The second F° level of three bosons on a centre of charge 10, by projecting the repulsion

Three identical spinless bosons of unit mass and charge −1 move around a fixed charge Z = 10. In the continuum and in atomic units, H = Σᵢ(pᵢ²/2 − 10/rᵢ) + Σᵢ<ⱼ 1/rᵢⱼ. The sector F° has L = 3 and odd parity, with multiplets at E₁ ≤ E₂ ≤ …. Enclose E₂.

Bounds and ranges are rounded outwards (lower ends down, upper ends up), with the blocks' levels rounded down. The shares kept and each step's gap come from the printed numbers.

Without repulsion the orbitals lie at −50/n², and F° begins with 1s²4f at −103.125; 1s²5f at −102; 1s²6f at −101.389. So E₂ ≥ −102. As Z → ∞ the second level becomes 1s²5f. The hydrogenic Slater integrals of 1s²5f, in units of Z, are F⁰ = 5/8 for 1s²; F⁰ = 0.04000, G³ = 1.160×10⁻⁵ for 1s5f.

For a projector P on pair functions, Cauchy–Schwarz gives 1/r₁₂ ≥ P(P r₁₂ P)⁻¹P (Bazley). With a single function this replaces ⟨1/r₁₂⟩ by 1/⟨r₁₂⟩. At Z = 10 the three pairs of 1s²5f F° are:
pair | number | ⟨1/r₁₂⟩ | ⟨r₁₂⟩ | share kept
1s² S | 1 | F⁰ = 6.250 | 0.2188 | 73%
1s5f F° | 2 | F⁰ + G³/7 = 0.4000 | 3.154 | 79%
Summed over pairs, that keeps 5.20 of a repulsion of 7.05.

Let P cover all pairs from 1s, 4f–5f, so that a boson outside this set feels no repulsion. Lower all omitted orbitals of each l to the first of them, written for instance ≥6f (Fox). This comparison Hamiltonian splits into blocks. The inner block, with all three in the set, has 14 states, starting at −97.445 and −96.706. The others have infinitely degenerate levels. Here are the lowest few, one for each symmetry of the core, which is named by its largest component:
1s² S + ≥6f: −95.429 − 50/36 ≥ −96.818
1s + ≥2p, ≥3d: −50.000 − 50/4 − 50/9 ≥ −68.056
The first undercuts −96.706, so E₂ ≥ −96.818.

Next we add hydrogenic shells or compact orbitals r^(l+j) exp(−20r), j = 0, 1, …, whose one-boson levels are also replaced by lower bounds. Compact (1,1) means one s and one p in all. At each step E₂ lies above the lesser of the two block columns, and below full CI in the same orbitals, all verified in interval arithmetic. Gaps are relative to 6.820, the best CI energy's rise above −102, and times leave out the integrals and the other moves.
step | added | states | inner block's second level | lowest other block | CI | gap | seconds | other moves tried, and their gaps
1 | 1s, 4f–5f | 14 | −96.706 | S + ≥6f at −96.818 | −94.836 | 29% | 0.08 | –
2 | compact (1,1) | 30 | −95.661 | S + ≥6f at −95.773 | −94.902 | 13% | 0.04 | 6f: 25%
3 | compact (2,2,1) | 78 | −95.399 | S + ≥6f at −95.511 | −94.968 | 8.0% | 0.04 | 6f: 8.7%
4 | 6f | 138 | −95.415 | S + ≥7f at −95.143 | −95.149 | 3.9% | 0.06 | compact (3,3,2,1): 6.6%
5 | compact (3,3,2,1) | 393 | −95.341 | S + ≥7f at −95.069 | −95.168 | 2.5% | 0.3 | 7f: 3.8%
6 | compact (5,4,3,2) | 917 | −95.308 | S + ≥7f at −95.036 | −95.173 | 2.0% | 0.1 | 7f: 2.5%
7 | compact (7,6,5,4,3) | 4239 | −95.274 | S + ≥7f at −95.003 | −95.174 | 1.5% | 0.6 | 7f: 1.9%
8 | 7f | 4912 | −95.272 | S + ≥8f at −94.764 | −95.178 | 1.4% | 0.9 | –
9 | 8f | 5660 | −95.271 | S + ≥9f at −94.600 | −95.180 | 1.3% | 1.0 | –
Step 4 moves the limiting block's ≥6f to ≥7f, worth 50(1/36 − 1/49) = 0.368, and the bound, now set by the inner block, gains 0.096. Thus −95.271 ≤ E₂ ≤ −95.180, from step 9.

These diagnostics are uncertified, and use unrounded values. The last CI state's repulsion of 6.57 comes mainly from the pair symmetries below. The fourth column is the share that the projection misses in each step's own CI state. The last is how far the second inner level, whichever state that then is, falls if this symmetry's repulsion is dropped.
symmetry | pairs | repulsion | missed at steps 1–9 | fall
S | 1.00 | 5.94 | 27%, 6.5%, 3.2%, 3.2%, 2.3%, 1.8%, 1.3%, 1.3%, 1.3% | 6.02
F° | 2.00 | 0.636 | 19%, 19%, 19%, 2.8%, 2.8%, 2.7%, 2.1%, 1.7%, 1.5% | 0.710
In all 0.084 is missed, 89% of it in S pairs, against a last gap of 0.091. Traces aside, the CI state (in brackets, the inner block's) has 2.000 (2.000) s and 1.000 (1.000) f bosons, and in unscreened orbitals it includes 68% (74%) 1s²5f, 24% (19%) 1s²6f, 6.1% (5.9%) 1s²4f and 0.65% (0.35%) 1s²7f.

The F° continuum starts at the lowest S level of two bosons, which a separate calculation puts in [−93.907, −93.906]. So E₂ is bound by 1.273 to 1.365. Step 9's other eigenvalues put E₁ in [−95.992, −95.902]. With the inner block's next level in place of its second, the lower bound on E₃ first clears −95.180 at step 4, with −95.143, and reaches −94.879 at step 8, which proves E₃ − E₂ ≥ 0.301.

Beyond first order, Δ = E₂ + (51/50)Z² − 0.70500Z lies in [−0.321, −0.230]. Projection and CI at other charges give:
Z = 6 (1s, 4f–8f + 25 compact): E₂ in [−32.768, −32.725], Δ in [−0.278, −0.235]
Z = 18 (1s, 4f–9f + 25 compact): E₂ in [−318.212, −318.013], Δ in [−0.422, −0.223]